Bottom of the lowest band, from local energies, in a hexagonal lattice with plane group p6

A particle in the infinite continuum has H = −∇² + V, where

V = −0.5 C₁ + 0.2 C₂
C₁ = cos(2x − y) + cos(x − 2y) + cos(x + y)
C₂ = cos(3x − 2y) + cos(2x + y) + cos(x − 3y)

The coordinates are the phases bᵢ·r of the cell's reciprocal basis, so ∇² = ∂x² + ∂x∂y + ∂y², with energies in units of ħ²b₁²/2m. Reciprocal vectors G = (h, j) have integer entries, and |G|² = h² + hj + j². Bound the least energy E₀, which is measured from V's mean.

Bounds are rounded outwards (lower ones down, upper ones up). Percentages come from the printed numbers.

Term by term V ≥ −(0.5×3 + 0.2×3) = −2.1, and subdividing the cell proves V ≥ v = −1.81. To improve on E₀ ≥ −1.81, write H = (∇ + ∇S)†·(∇ + ∇S) + ε, with S real and periodic. Here ε = V + ∇²S − |∇S|² is the local energy of exp(−S). The first term is nonnegative and annihilates exp(−S), so min ε ≤ E₀ ≤ max ε (Barta).

Build S from C₁ and C₂. Each symmetrized wave C below has −∇²C = tC, so its coefficient in ∇Cᵢ·∇Cⱼ is that in CᵢCⱼ times (tᵢ + tⱼ − t)/2.

wave | t | size at most
C₁ | 3 | 3
C₂ | 7 | 3
C₃ = cos x + cos y + cos(x − y) | 1 | 3
C₄ = cos 2x + cos 2y + cos(2x − 2y) | 4 | 3
C₅ = cos(3x − y) + cos(2x − 3y) + cos(x + 2y) | 7 | 3
C₆ = cos 3x + cos 3y + cos(3x − 3y) | 9 | 3
C₇ = cos(4x − 2y) + cos(2x − 4y) + cos(2x + 2y) | 12 | 3
C₈ = cos(4x − y) + cos(3x − 4y) + cos(x + 3y) | 13 | 3
C₉ = cos 4x + cos 4y + cos(4x − 4y) | 16 | 3
C₁₀ = cos(5x − 3y) + cos(3x + 2y) + cos(2x − 5y) | 19 | 3
C₁₁ = cos(5x − y) + cos(4x − 5y) + cos(x + 4y) | 21 | 3
C₁₂ = cos(6x − 4y) + cos(4x + 2y) + cos(2x − 6y) | 28 | 3

C₁² = 3/2 + C₁ + C₆ + (1/2) C₇, so |∇C₁|² = 9/2 + (3/2) C₁ − (3/2) C₆ − (3/2) C₇
C₁C₂ = (1/2) C₃ + (1/2) C₄ + (1/2) C₅ + (1/2) C₈ + (1/2) C₉ + (1/2) C₁₀, so ∇C₁·∇C₂ = (9/4) C₃ + (3/2) C₄ + (3/4) C₅ − (3/4) C₈ − (3/2) C₉ − (9/4) C₁₀
C₂² = 3/2 + C₂ + C₁₁ + (1/2) C₁₂, so |∇C₂|² = 21/2 + (7/2) C₂ − (7/2) C₁₁ − (7/2) C₁₂

For S = s₁C₁ + s₂C₂, ε has mean −4.5 s₁² − 10.5 s₂², and its terms include C₁ times −0.5 − 3 s₁ − 1.5 s₁² and C₂ times 0.2 − 7 s₂ − 3.5 s₂².

The coefficients −1/6 and 1/35 would make ∇²S cancel V. Tuned for a term-by-term estimate, S = −0.18 C₁ + 0.028 C₂ gives
ε = −0.154032 − 0.0086 C₁ + 0.001256 C₂ + 0.02268 C₃ + 0.01512 C₄ + 0.00756 C₅ + 0.0486 C₆ + 0.0486 C₇ − 0.00756 C₈ − 0.01512 C₉ − 0.02268 C₁₀ + 0.002744 C₁₁ + 0.002744 C₁₂.
The waves add up to at most 0.6098 in size, so E₀ ≥ −0.764.

Tuned for the true minimum, S = −0.17 C₁ + 0.021 C₂ gives
ε = −0.1346805 − 0.03335 C₁ + 0.0514565 C₂ + 0.016065 C₃ + 0.01071 C₄ + 0.005355 C₅ + 0.04335 C₆ + 0.04335 C₇ − 0.005355 C₈ − 0.01071 C₉ − 0.016065 C₁₀ + 0.0015435 C₁₁ + 0.0015435 C₁₂.
At (π, π/2), ε ≈ −0.271, and subdivision proves −0.302 ≤ ε ≤ 0.19 everywhere.

Since min ε is concave in S, it can be maximized numerically, and then proved by subdivision. The listed waves join S in order of their terms' sizes in the last ε above. The shortfall is measured from the upper end of −0.154318 ≤ E₀ ≤ −0.154317, which Ritz's method and a Schur complement give in 453 fully symmetric functions (the ground state is positive, so it has that symmetry).

waves in S | rounded coefficients of C₁, C₂ | E₀ ≥ | relative shortfall | time
C₁ and C₂ | −0.17, 0.021 | −0.298 | 93% | 33 ms
+ C₆, C₇ | −0.18, 0.023 | −0.226 | 46% | 56 ms
+ C₃, C₄, C₁₀ | −0.17, 0.024 | −0.192 | 24% | 61 ms
+ C₅, C₈, C₉, C₁₁, C₁₂ | −0.18, 0.026 | −0.174 | 13% | 0.1 s
+ 12 more from the previous row's ε | −0.18, 0.026 | −0.1566 | 1.5% | 0.4 s
+ 24 more from the previous row's ε | −0.18, 0.026 | −0.15446 | 0.093% | 1.9 s

Second-order perturbation theory gives −0.5²×(3/2)/3 − 0.2²×(3/2)/7 ≈ −0.1336, which is provably too high, by about 13% of |E₀|.

Scale V by λ, and compare the first row's bound and relative shortfall with those of the Schur complement on the 6 functions of least t, which lowers λV among the rest to a floor proved afresh for each λ. Barta's bounds use the unrounded coefficients.

λ | E₀ at most | floor of λV | rounded coefficients in S | Barta | Schur
0.25 | −0.00867123 | −0.451 | −0.043, 0.0068 | −0.01725 (99%) | −0.00867150 (0.0031%)
1 | −0.154317 | −1.81 | −0.17, 0.021 | −0.298 (93%) | −0.15473 (0.27%)
4 | −2.67 | −7.21 | −0.44, 0.048 | −3.18 (19%) | −2.97 (11%)
16 | −19.10 | −28.9 | −0.95, 0.10 | −19.66 (2.9%) | −26.1 (37%)

Barta's bound is the higher only at λ = 16.